Replacing the long-range repulsion in a C₁₂H₁₀ hydrocarbon with one square and one hexagon by a short-range lower bound

The molecule is C₁₂H₁₀, with the SMILES C=C1C=CC=C(C2=CC=C2)C1=C. Its 12 carbons, numbered in that order, have one π orbital each, and the 13 bonds are 1–2–…–10, 11–12, 2–11, 6–11 and 7–10. The Hamiltonian is H = −t Σ hᵢⱼ + U Σ nᵢ↑nᵢ↓ + Σ Vᵢⱼ(nᵢ − 1)(nⱼ − 1), where hᵢⱼ = Σσ (c†ᵢσ cⱼσ + h.c.) hops along a bond. Here t = 2.4 eV and U = 11.26 eV. The geometry is idealized as flat, with bonds of 1.4 Å, regular rings and radial bonds from the rings; 5–6–7–10 is trans. The last sum has each pair of atoms once. At r Å apart, Vᵢⱼ is Ohno's form U/√(1 + (Ur/14.4)²) rounded to 0.01 eV, which at the shortest distances gives 7.59 eV at 1.40 Å, 6.11 eV at 1.98 Å and 5.25 eV at 2.425 Å.

E₀ is the lowest energy of this finite Pariser–Parr–Pople model with 12 π electrons. How much of the repulsion can a short-range model keep, while staying below it as an operator?

Bounds are rounded outwards (lower ones down, upper ones up), and the uniform repulsion W is rounded down. Errors come from the printed numbers.

Up to one-body terms the repulsion is ½Σᵢⱼ Vᵢⱼnᵢnⱼ, with Vᵢᵢ = U. Some of its rows are:
atom 1: 11.26, 7.59, 5.25, 3.67, 3.28, 3.67, 2.87, 2.27, 2.13, 2.60, 5.25, 4.68
atom 2: 7.59, 11.26, 7.59, 5.25, 4.68, 5.25, 3.67, 2.79, 2.50, 3.08, 7.59, 5.25
atom 3: 5.25, 7.59, 11.26, 7.59, 5.25, 4.68, 3.28, 2.65, 2.28, 2.65, 5.25, 3.67
atom 4: 3.67, 5.25, 7.59, 11.26, 7.59, 5.25, 3.67, 3.08, 2.50, 2.79, 4.68, 3.28
atom 5: 3.28, 4.68, 5.25, 7.59, 11.26, 7.59, 5.25, 4.30, 3.24, 3.60, 5.25, 3.67
atom 6: 3.67, 5.25, 4.68, 5.25, 7.59, 11.26, 7.59, 4.99, 3.98, 4.99, 7.59, 5.25

Put xᵢ = nᵢ − 1, so that Σxᵢ = 0; all eigenvalues below are on such neutral vectors. If V − W is positive semidefinite on them, dropping ½x·(V − W)x can only lower the energy. This is Onsager's argument, and it leaves the repulsion W and a one-body potential. The simpler model's ground state, tried in the full H, also gives an upper bound. A uniform on-site W can be as large as V's least eigenvalue, 1.602 eV, whose charge pattern is (0.10, −0.36, 0.23, −0.22, 0.29, −0.51, 0.35, −0.17, 0.11, −0.15, 0.46, −0.14). With W = 1.6 eV, the dropped term's mean in H's numerical ground state is spread over V's eigenvectors as follows.

eigenvalue v | ⟨x²⟩ along it | ½(v − 1.6)⟨x²⟩
1.602 | 0.6941 | 0.001
1.996 | 0.5380 | 0.107
2.603 | 0.6038 | 0.303
2.702 | 0.4994 | 0.275
4.114 | 0.3876 | 0.487
4.811 | 0.2882 | 0.463
5.012 | 0.3708 | 0.633
6.167 | 0.2513 | 0.574
9.890 | 0.1525 | 0.632
12.290 | 0.1216 | 0.650
20.859 | 0.0470 | 0.453

A small semidefinite program then chooses, for each of three ranges, a W that is positive semidefinite on neutral vectors and makes that mean nearly least, and V − W ⪰ 0 is checked exactly after rounding. The longest-ranged W is not shown. The table has each entry where some W isn't 0.

atom or pair | V | W on-site | W up to one bond
1 | 11.26 | 5.33 | 5.20
2 | 11.26 | 0.09 | 3.98
3 | 11.26 | 3.30 | 4.09
4 | 11.26 | 1.15 | 5.36
5 | 11.26 | 2.63 | 4.83
6 | 11.26 | 0.92 | 3.67
7 | 11.26 | 1.44 | 3.30
8 | 11.26 | 1.57 | 4.79
9 | 11.26 | 2.84 | 5.62
10 | 11.26 | 1.98 | 3.71
11 | 11.26 | 1.23 | 4.39
12 | 11.26 | 3.79 | 5.18
1–2 | 7.59 | 0 | 1.30
2–3 | 7.59 | 0 | 1.19
2–11 | 7.59 | 0 | 1.35
3–4 | 7.59 | 0 | 1.66
4–5 | 7.59 | 0 | 2.05
5–6 | 7.59 | 0 | 1.23
6–7 | 7.59 | 0 | 1.11
6–11 | 7.59 | 0 | 1.23
7–8 | 7.59 | 0 | 0.82
7–10 | 7.59 | 0 | 0.59
8–9 | 7.59 | 0 | 1.87
9–10 | 7.59 | 0 | 1.44
11–12 | 7.59 | 0 | 1.66

Each interacting model's energy is certified by Barta's inequality in Lieb's cone of spin-reflection-positive states, in about 14 s. The best determinant found, which breaks spin symmetry with |n↑ − n↓| up to 0.65, gives −23.934 eV, which is 1.384 eV above the last row's upper bound. Errors are measured from that bound, as shares of this correlation energy.

W | largest eigenvalue of V − W | dropped term's mean in H's state | Σ⟨nᵢ↑nᵢ↓⟩ in the simpler model | E₀ ≥ | E₀ ≤ | lower bound's error
none (Hartree) | 20.86 | 7.740 | degenerate | −35.119 | – | 708%
uniform on-site | 19.26 | 4.578 | 2.50 | −30.861 | −23.993 | 401%
on-site | 18.78 | 3.684 | 2.33 | −29.703 | −24.382 | 317%
up to one bond | 13.90 | 1.475 | 2.14 | −26.956 | −25.114 | 118%
up to two bonds | 5.71 | 0.809 | 2.06 | −26.185 | −25.253 | 63%
all of V | 0.00 | 0.000 | 1.98 | −25.319 | −25.318 | –

Cutting V off in the fluctuations x, while keeping the one-body potential, isn't safe. Taking U alone or U and the bonds' Vᵢⱼ as W leaves least eigenvalues of −9.66 and −11.48 eV in V − W, and gives energies of about −15.071 and −40.424 eV, the first of which is above E₀.